Rydberg blockade on an 18-site patch of the square lattice, at detuning Δ = −1

18 atoms sit on a square grid of spacing 1 (dots are empty):
  1  2  3  4  5
  6  7  8  9 10
 11 12 13 14 15
  . 16 17 18  .
A radius of 2.1 blockades 67 pairs. No such pair may be doubly excited. In units of half the Rabi frequency, H = −Σ σˣᵢ − Δk on the allowed configurations, where k counts excited atoms and Δ = −1. Bound the lowest energy E₀.

Bounds, including those on Hψ/ψ, ⟨k⟩ and the cliques' levels, are rounded outwards (lower ones down, upper ones up). Widths come from the printed bounds.

Keeping the blockade only inside the cliques {1,6,7,11}, {2,3,4}, {5,9,10,15}, {8,12,13,14,17}, {16,18} enlarges the space, which can only lower the energy. Each clique is then a superatom whose drive grows as √size, with lowest level −(−1 + √(1 + 4×5))/2 > −1.792, −(−1 + √(1 + 4×4))/2 > −1.562, −(−1 + √(1 + 4×3))/2 > −1.303 and −(−1 + √(1 + 4×2))/2 = −1, so E₀ ≥ −1.792 − 2×1.562 − 1.303 − 1 = −7.219.

Off-diagonal elements are ≤ 0, so E₀ ≥ min Hψ/ψ for any ψ > 0 (Barta). The N(k) configurations with k excitations leave at most F(k) atoms free to be excited. Take ψ = 0.37ᵏ. Then Hψ/ψ (last column) is lowest for an excited set that leaves the most free:
k | N | such a set | its free atoms | F | −k/0.37 + k − 0.37F ≥
0 | 1 | {} | {1…18} | 18 | −6.66
1 | 18 | {1} | {4,5,8,9,10,12…18} | 12 | −6.15
2 | 86 | {1,5} | {8,12,13,14,16,17,18} | 7 | −6
3 | 121 | {2,11,17} | {5,9,10,15} | 4 | −6.59
4 | 34 | {1,4,12,15} | {} | 0 | −6.82
So this ψ gives E₀ ≥ −6.82. From above, ψ = 0.35ᵏ weights the rows by N×0.1225ᵏ ≈ 1, 2.21, 1.29, 0.222, 0.00766. The unrounded weights give ⟨k⟩ ≥ 1.1604, so E₀ ≤ −(−1 + 2/0.35)⟨k⟩ ≤ −5.47.

Now let ψ be any function of k. Barta gives E₀ ≥ −6.25 if every ratio r(k) = ψ(k+1)/ψ(k) has F(k)r(k) ≤ 6.25 + k − k/r(k−1). Rounding each down:
  r(0) = 6.25/18 → 0.347
  r(1) = (6.25 + 1 − 1/0.347)/12 → 0.364
  r(2) = (6.25 + 2 − 2/0.364)/7 → 0.393
  r(3) = (6.25 + 3 − 3/0.393)/4 → 0.404
and finally 6.25 + 4 − 4/0.404 ≈ 0.35 ≥ 0. This is a tridiagonal eigenproblem with squared off-diagonals (k+1)F(k) = 18, 24, 21, 16. Rayleigh's upper bound replaces F(k) by its mean (k+1)N(k+1)/N(k), giving 18, 2²×86/18 ≈ 19.1, 3²×121/86 ≈ 12.7, 4²×34/121 ≈ 4.50.

Or each excited atom brings its own factor:
atoms | neighbours | factor | true occupation ≈
1, 5 | 1: {2,3,6,7,11} | 0.39 | 0.09
6, 10 | 6: {1,2,7,8,11,12} | 0.38 | 0.08
11, 15 | 11: {1,6,7,12,13,16} | 0.39 | 0.08
16, 18 | 16: {7,11,12,13,17,18} | 0.39 | 0.08
17 | 17: {8,12,13,14,16,18} | 0.45 | 0.09
2, 4 | 2: {1,3,4,6,7,8,12} | 0.38 | 0.06
3 | 3: {1,2,4,5,7,8,9,13} | 0.39 | 0.06
12, 14 | 12: {2,6,7,8,11,13,14,16,17} | 0.36 | 0.04
7, 9 | 7: {1,2,3,6,8,9,11,12,13,16} | 0.32 | 0.03
8 | 8: {2,3,4,6,7,9,10,12,13,14,17} | 0.34 | 0.03
13 | 13: {3,7,8,9,11,12,14…18} | 0.23 | 0.03
Of the 260 configurations, none is worse than the first of these three:
  {1,8,15,16} excited, none free: 4 − 3/0.39 − 1/0.34 ≥ −6.634
  {1,5,8,16} excited, none free: 4 − 3/0.39 − 1/0.34 ≥ −6.634
  none excited, all free: −7×0.39 − 4×0.38 − 2×0.32 − 0.34 − 2×0.36 − 0.23 − 0.45 ≥ −6.630
So E₀ ≥ −6.634, against −6.82 with one factor.

Barta's and Rayleigh's bounds, each optimized separately, with parameters counted after symmetry and widths relative to the 5.5643 that driving provably gains:
  ψ(k), from the two tridiagonal eigenvalues (4 parameters): [−6.2418, −5.4998], 13%
  a factor per excited atom (11 parameters, 0.1 s): [−6.6042, −5.5486], 19%
  × a function of k (14 parameters): [−5.8481, −5.5560], 5.2%
  × a factor per free atom (25 parameters): [−5.6006, −5.5640], 0.66%
  × pair factors at distance 2 in the blockade graph (56 parameters, 0.1 s): [−5.5780, −5.5642], 0.25%
  eigenvector (all 260 configurations): [−5.5644, −5.5643]

Elsewhere ψ(k) gives [−3.51, −3.29] at Δ = −4, [−7.88, −6.75] at Δ = 0, [−12.76, −10.75] at Δ = 2 and [−80.79, −80.22] at Δ = 20. For large Δ the ends approach −4Δ − 16/Δ and −4Δ − 4.50/Δ.